Delsarte–Yudin and Cohn–Woo three-point bounds for 30 axes on ℝP⁵ with the inverse-cube repulsion 1/r³

N = 30 undirected axes in ℝ⁶ act as classical particles. Two at an angle θ have the distance r = sin θ. The energy E sums 1/r³ over all 435 pairs, and E₀ is its minimum.

Bounds are rounded outwards (lower ones down, upper ones up). The percentages that pairs and triples leave or close come from the printed bounds, and shares of the slack are rounded so that they add up.

With t = cos²θ, a pair has f(t) = 1/(1 − t)^(3/2). The zonal polynomials of ℝP⁵ are P₁ = (6t − 1)/5, P₂ = (80t² − 48t + 3)/35, P₃ = (112t³ − 120t² + 30t − 1)/21, P₄ = (2304t⁴ − 3584t³ + 1680t² − 240t + 5)/165, … By the addition theorem, each structure factor S_k = 1 + (1/15) Σ_pairs P_k(t) is a sum of squares. For h = Σ c_k P_k,
E = 450 c₀ − 15 h(1) + Σ_pairs (f − h) + 15 Σ_(k≥1) c_k S_k,
so E₀ ≥ 450 c₀ − 15 h(1) if h ≤ f and c₁, c₂, … ≥ 0.

Where should h touch f? The uniform moments are ⟨t^j⟩ = 1/6, 1/16, 1/32, … If S₁ to S_m vanished, a particle's 29 partners would have Σ t^j = 30⟨t^j⟩ − 1 = 4, 7/8, −1/16, … up to j = m. Rule m, the Gauss or Radau quadrature for these sums, puts w partners at each root t of a polynomial. As f's derivatives are nonnegative, its Hermite interpolant there is an h ≤ f. Each has c_k ≥ 0, and proves E₀ ≥ 15 Σ w f. The last column is the rule's own 1 + Σ w P_(m+1)(t), which no real configuration can make negative. All entries are calculated from the unrounded t and w.
m | polynomial | t (w) | f(t) | lower bound | S_(m+1)
1 | 29t − 4 | 4/29 (29) | 1.249 | 543.4 | −0.74
2 | t(32t − 7) | 0 (10.71), 7/32 (18.29) | 1.000, 1.448 | 557.922 | 1.4
At m = 3, 120t² + 68t − 13 has a root outside (0, 1). Rule 2 has S₄ = 1.4, S₅ = 0.34, S₆ = 1.5, S₇ = 0.85, S₈ = 0.93, and nothing negative up to k = 14, so by duality those degrees add nothing.

For an explicit h of degree 2, round the nodes to 0, 0.2, 0.2 (doubled where h is tangent). Calculated unrounded and shown to 4 decimals, f's divided differences are
order 0: 1, 1.3975, 1.3975
order 1: 1.9877, 2.6204
order 2: 3.1634
h = 1 + 1.9877t + 3.1634t(t − 0.2)
= 1 + 1.355t + 3.1634t²
= 1.4236 + 2.7109 P₁ + 1.384 P₂.
Here f − h = t(t − 0.2)² f⁽³⁾(ξ)/6 ≥ 0, h(1) = 5.52 and E₀ ≥ 557.8.

Could real particles follow rule 2? Call its shells A, B. The polynomials ℓ_a = Σ ℓ_ak P_k that are 1 on shell a and 0 on the others are 0.2381 − 3.8095 P₁, 0.7619 + 3.8095 P₁. Sums of their products would be uniform averages, so a pair in shell c, at t, would carry 30 Σ ℓ_ak ℓ_bk P_k(t)/n_k − ℓ_a(1)δ_bc − ℓ_b(1)δ_ac triangles with the other sides a and b, where n_k = 1, 20 counts harmonics. The table uses the unrounded t and ℓ.
ab on c | Gram determinant (best signs) | count
AA on A | 1 | 4.49
AB on A | 0.781 | 5.224
BB on A | 0.563 | 13.061
AA on B | 0.781 | 3.061
AB on B | 0.563 | 7.653
BB on B | 0.548 | 9.633
The counts aren't all integers.

For three distinct particles x, y, z let u = x·y, v = x·z, p = y·z − uv and q = (1 − u²)(1 − v²). The zonal polynomials of the azimuths about x become Q₀ = 1, Q₁ = p, Q₂ = (5p² − q)/4, Q₃ = (7p³ − 3pq)/4, Q₄ = (21p⁴ − 14p²q + q²)/8, Q₅ = (33p⁵ − 30p³q + 5pq²)/8, … Averaged over triples, for i, j of the parity of k, M_k[i, j] = 28⟨u^i v^j Q_k⟩ + ⟨u^(i+j) (1 − u²)^k⟩ is positive semidefinite, by the same addition theorem, and the Gram determinant requires q ≥ p². A semidefinite program adds this up to total degree D, and interval arithmetic verifies its bound (D = 24 lost precision and is left out).
D | moments | nearest shells t (w) with w > 0.06, uncertified | lower bound | seconds
8 | 14 | 0 (10.7), 0.22 (18.3) | no gain | 0.2
12 | 33 | 0 (10.7), 0.22 (18.3) | no gain | 0.3
16 | 63 | 0 (10.7), 0.22 (18.3) | no gain | 0.7
20 | 107 | 0.0007 (10.6), 0.2 (11.7), 0.24 (6.7) | 558.068 | 4.8

The best of 1000 numerical descents has, numerically, 2 kinds of site (18 + 12). Its pairs lie at t = 0 (×36), 0.00030 (×72), 1/36 (×36), 0.05006 (×18), 1/9 (×18), 0.14996 (×72), 0.20022 (×9), 0.24124 (×72), 1/4 (×30), 0.25846 (×72), where f = 1.000, 1.000, 1.043, 1.080, 1.193, 1.276, 1.398, 1.513, 1.540, 1.566 (at the unrounded t). Its verified energy gives 558.068 ≤ E₀ ≤ 558.838. Random positions average 738.5, so the correlation energy (the amount that the upper bound saves) is 179.7. Pairs alone leave 0.51% of the correlation energy. Triples close 0% of that at D = 8, 0% at D = 12, 0% at D = 16 and 15.9% at D = 20, leaving 0.43%.

At D = 20 the gain over pairs (uncertified) falls to 76% without M₁, 38% without M₂ and 55% without M₃. It stays above 95% without any one of q ≥ p², M₀, M₄ and M₅. These tests don't cover the other constraints. S₁ to S₄ are 0, 0, 1.4, 1.4 in the relaxed optimum (where 0 means under 10⁻⁴) and 0, 0.0038, 1.4, 1.2 in the trial. On the trial, the certificate's slack comes from M₃ (27%), M₈ (26%), penalized triangles (25%), M₅ (13%) and smaller terms (9%). No pair's slack can exceed the gap, so interval bounds on it show that a ground state has every r ≥ 0.35.